Ground-state bootstrap of a soft mode with two components

On the whole of ℝ², with ħ = 1, H = ½(p_x² + p_y²) + V and
  V = 0.5(x² + y²) + 0.25(x² + y²)² + 0.5x²y² − 0.5x.
Bound the ground energy E₀ on both sides.

Bounds, including derived ones, are rounded outwards (lower ones down, upper ones up). Widths, growth factors and percentages come from the printed numbers, and keep two significant digits.

Expanded, V = 0.25x⁴ + x²y² + 0.25y⁴ + 0.5x² + 0.5y² − 0.5x. The ground state is invariant under y → −y. The partial derivatives of V are
  V_x = x³ + 2xy² + x − 0.5
  V_y = 2x²y + y³ + y
Stationarity, ⟨[H, O]⟩ = 0, gives
  O = xp_x: ⟨p_x²⟩ = ⟨x⁴⟩ + 2⟨x²y²⟩ + ⟨x²⟩ − 0.5⟨x⟩
  O = yp_y: ⟨p_y²⟩ = 2⟨x²y²⟩ + ⟨y⁴⟩ + ⟨y²⟩
  O = p_x: ⟨x³⟩ + 2⟨xy²⟩ + ⟨x⟩ − 0.5 = 0
So E₀ = ⟨ε⟩, with ε = 0.75x⁴ + 3x²y² + 0.75y⁴ + x² + y² − 0.75x.

Every state has ⟨O†O⟩ ≥ 0, and the ground state also has ⟨O†[H, O]⟩ ≥ 0, as O cannot lower its energy. For O = ∂_x + W, with a polynomial W, these are ⟨P⟩ ≥ 0 and ⟨N⟩ ≥ 0, where
  P = xV_x + W² − W_x, N = ½V_xx − 2WV_x + 0.5|∇W|², and likewise in the other variables.

From below:
  O = ∂_x − 0.3 + 1.3x + 0.1x² + 0.1y²: P₁ = 1.01x⁴ + 2.02x²y² + 0.01y⁴ + 0.26x³ + 0.26xy² + 2.63x² − 0.06y² − 1.48x − 1.21
  O = ∂_y + 1.3y + 0.1xy: P₂ = 2.01x²y² + y⁴ + 0.26xy² + 2.69y² − 0.1x − 1.3
  ε − 0.5P₁ − 0.5P₂ = 0.245x⁴ + 0.985x²y² + 0.245y⁴ − 0.13x³ − 0.26xy² − 0.315x² − 0.315y² + 0.04x + 1.255
This equals 1.09 + Σ vᵀGv, where the positive pivots of G's Gaussian elimination show that it is a sum of squares:
  v = (y², x², x, 1), G = [0.245, 0.2075, −0.03, −0.182; 0.2075, 0.245, −0.065, −0.18; −0.03, −0.065, 0.045, 0.02; −0.182, −0.18, 0.02, 0.165], pivots ≈ 0.25, 0.069, 0.019, 0.0046
  v = (xy, y), G = [0.57, −0.1; −0.1, 0.049], pivots ≈ 0.57, 0.031
Hence E₀ ≥ 1.09.

From above:
  O = ∂_x + 1.9x: N₃ = −3.8x⁴ − 7.6x²y² − 2.3x² + y² + 1.9x + 2.305
  O = ∂_y + 1.9y: N₄ = −7.6x²y² − 3.8y⁴ + x² − 2.3y² + 2.305
  −ε − 0.3N₃ − 0.3N₄ − 0.1V_x = 0.39x⁴ + 1.56x²y² + 0.39y⁴ − 0.1x³ − 0.2xy² − 0.61x² − 0.61y² + 0.08x − 1.333
This equals −1.59 + Σ vᵀGv:
  v = (y², x², x, 1), G = [0.39, 0.385, −0.05, −0.30835; 0.385, 0.39, −0.05, −0.31; −0.05, −0.05, 0.01, 0.04; −0.30835, −0.31, 0.04, 0.257], pivots ≈ 0.39, 0.0099, 0.0035, 0.010
  v = (xy, y), G = [0.79, −0.05; −0.05, 0.0067], pivots ≈ 0.79, 0.0035
Hence E₀ ≤ 1.59.

Give weight 1 to x and y and weight 2 to each momentum. Both conditions, for all O up to a total weight, and stationarity, for products of two such O, form a semidefinite program in the moments. Its least and greatest ⟨H⟩ bound E₀, and its duals are checked exactly. The width between the bounds is relative to the zero-point energy, E₀ − min V ≈ 1.41.

constraints | free moments | lower | upper | width | seconds
⟨V⟩ with position moments only | 8 | −0.1141 | none | — | 0.01
weight 2, without ⟨O†[H, O]⟩ ≥ 0 | 7 | 1.13 | none | — | 0.01
weight 2 (8 operators) | 10 | 1.13 | 1.56 | 0.30 | 0.03
weight 3 (16 operators) | 20 | 1.2970 | 1.310 | 0.0092 | 0.05
weight 4 (30 operators) | 30 | 1.2980880 | 1.29822 | 9.4×10⁻⁵ | 0.1
weight 5 (50 operators) | 48 | 1.29809128 | 1.29809135 | 5.0×10⁻⁸ | 0.5

Trial states give E₀ ≤ 1.3035 (Hartree product) and E₀ ≤ 1.29809130 (44 oscillator states a variable). The bootstrap's upper bound passes the first at weight 4.

With constraints left out at weight 4, each bound's distance from the opposite end of the best interval, [1.29809128, 1.29809130], grows by the factor in brackets:

restriction | lower | upper
momenta appear in no product | 1.2943 (×1100) | 1.56 (×2000)
no O above weight 2 mixes variables | 1.2933 (×1500) | 1.315 (×130)
⟨O†[H, O]⟩ ≥ 0 only to weight 3, stationarity kept | 1.29727 (×250) | 1.310 (×93)
⟨O†O⟩ only to weight 3 | 1.29736 (×220) | 1.3006 (×19)
no O of weight 4 acts on y | 1.29770 (×120) | 1.3075 (×73)

The same constraints bound other means. The further columns are uncertified.

mean of | certified at weight 4 | a loose optimum at weight 2, without ⟨O†[H, O]⟩ ≥ 0 | Hartree product state
x | [0.20062, 0.20075] | 0.17 | 0.20
x² | [0.35326, 0.35346] | 0.40 | 0.35
y² | [0.31464, 0.31486] | 0.37 | 0.31
x²y² | [0.10080, 0.10106] | 0.011 | 0.11
x⁴ | [0.35175, 0.35209] | 0.34 | 0.34
p_x² | [0.80667, 0.80688] | 0.68 | 0.81

The covariance of x² and y² is in [−0.01050, −0.01008], so they are anticorrelated. The variance of y is at least 0.314, so the dipole sum rule makes its polarizability at least 4 × 0.314² ≥ 0.394. A Gaussian with variances 0.31 and 0.31, centred at (0.19, 0), gives E₀ ≤ 1.30806, above the best upper bound by 0.71% of the zero-point energy.